Two bosons in a harmonic trap with a dimple, in one dimension

Two bosons (ħ = m = 1) move in the continuum on the whole line, in the potential v(x) = 0.5x² − 2 exp(−(x − 0.25)²/0.25). They have the Rydberg-dressed repulsion w(r) = 1/[1 + r⁶]. E is the lowest level, and E′ the second level.

Bounds, including those on v and orbital energies, are rounded outwards (lower ones down, upper ones up). Gaps come from the printed numbers.

Cutting the line at ±5 with Neumann conditions can only lower E, and v ≥ 12.499 outside. With one or two particles out there, their repulsion dropped and the rest bounded as below, the energy is at least −0.527 + 12.499 = 11.972 or 2 × 12.499 = 24.998. So a lower bound for |x| < 5 holds on the whole line, up to 11.972.

Inside the cuts, orbitals 1 to 4 have energies of at least −0.527, 1.263, 2.259, 3.302. Dropping w gives E ≥ −2 × 0.527 = −1.054.

A preliminary trial state gives E ≤ −0.26. Bazley's inequality w ≥ P[P(w + c)⁻¹P]⁻¹P − c holds for any projection P and shift c > 0. If P keeps the orbital products with energy under the cutoff −0.26 + c, all others stay at or above −0.26, and a finite matrix gives the bound. For the orbitals (1,1) alone, ⟨w⟩ ≈ 0.819 would become 1/0.6983 − 0.7 ≈ 0.732 at c = 0.7. The cutoff 0.44 keeps one state and gives −0.322. The best trial state's main configurations in the first eight orbitals have these uncertified weights.
orbitals | energy | in that matrix's lowest state | in the best trial state
(1,1) | −2 × 0.527 = −1.054 | 1.0000 | 0.9889
(1,3) | −0.527 + 2.259 = 1.732 | left out | 0.0065
(2,2) | 2 × 1.263 = 2.526 | left out | 0.0026
(1,2) | −0.527 + 1.263 = 0.736 | left out | 0.0011
(2,4) | 1.263 + 3.302 = 4.565 | left out | 0.0003
all others | – | under 0.0005 | 0.0006

Rayleigh–Ritz with walls at ±5 gives upper bounds, and gaps are relative to w's effect, 0.790.
c | cutoff | Neumann states | lower | upper | gap | time
0.7 | 0.44 | 1 | −0.322 | −0.234 | 11% | 20 ms
3 | 2.74 | 4 | −0.2670 | −0.2593 | 0.97% | 20 ms
7 | 6.74 | 16 | −0.26408 | −0.26332 | 0.096% | 20 ms
15 | 14.74 | 64 | −0.26373 | −0.26342 | 0.039% | 30 ms
30 | 29.74 | 190 | −0.263634 | −0.263610 | 0.0030% | 50 ms
So −0.263634 ≤ E ≤ −0.263610. The trial state has ⟨w⟩ ≈ 0.756 and largest natural occupations 1.993, 0.006, under 0.001, under 0.001.

The same method encloses the other states.
state | bound without w (inside the cuts) | main orbitals and weight | lower | upper | minus E
second level | 0.736 | (1,2), 95% | 1.310527 | 1.310544 | [1.574137, 1.574178]
third level | 1.732 | (1,3), 93% | 2.069012 | 2.069031 | [2.332622, 2.332665]

Other repulsions give:
w | E | E′ − E
0.1/[1 + r⁶] | [−0.97210, −0.97209] | [1.77290, 1.77292]
0.25/[1 + r⁶] | [−0.85060, −0.85058] | [1.74484, 1.74487]
0.5/[1 + r⁶] | [−0.65087, −0.65085] | [1.69365, 1.69369]
1.5/[1 + r⁶] | [0.10314, 0.10319] | [1.43471, 1.43480]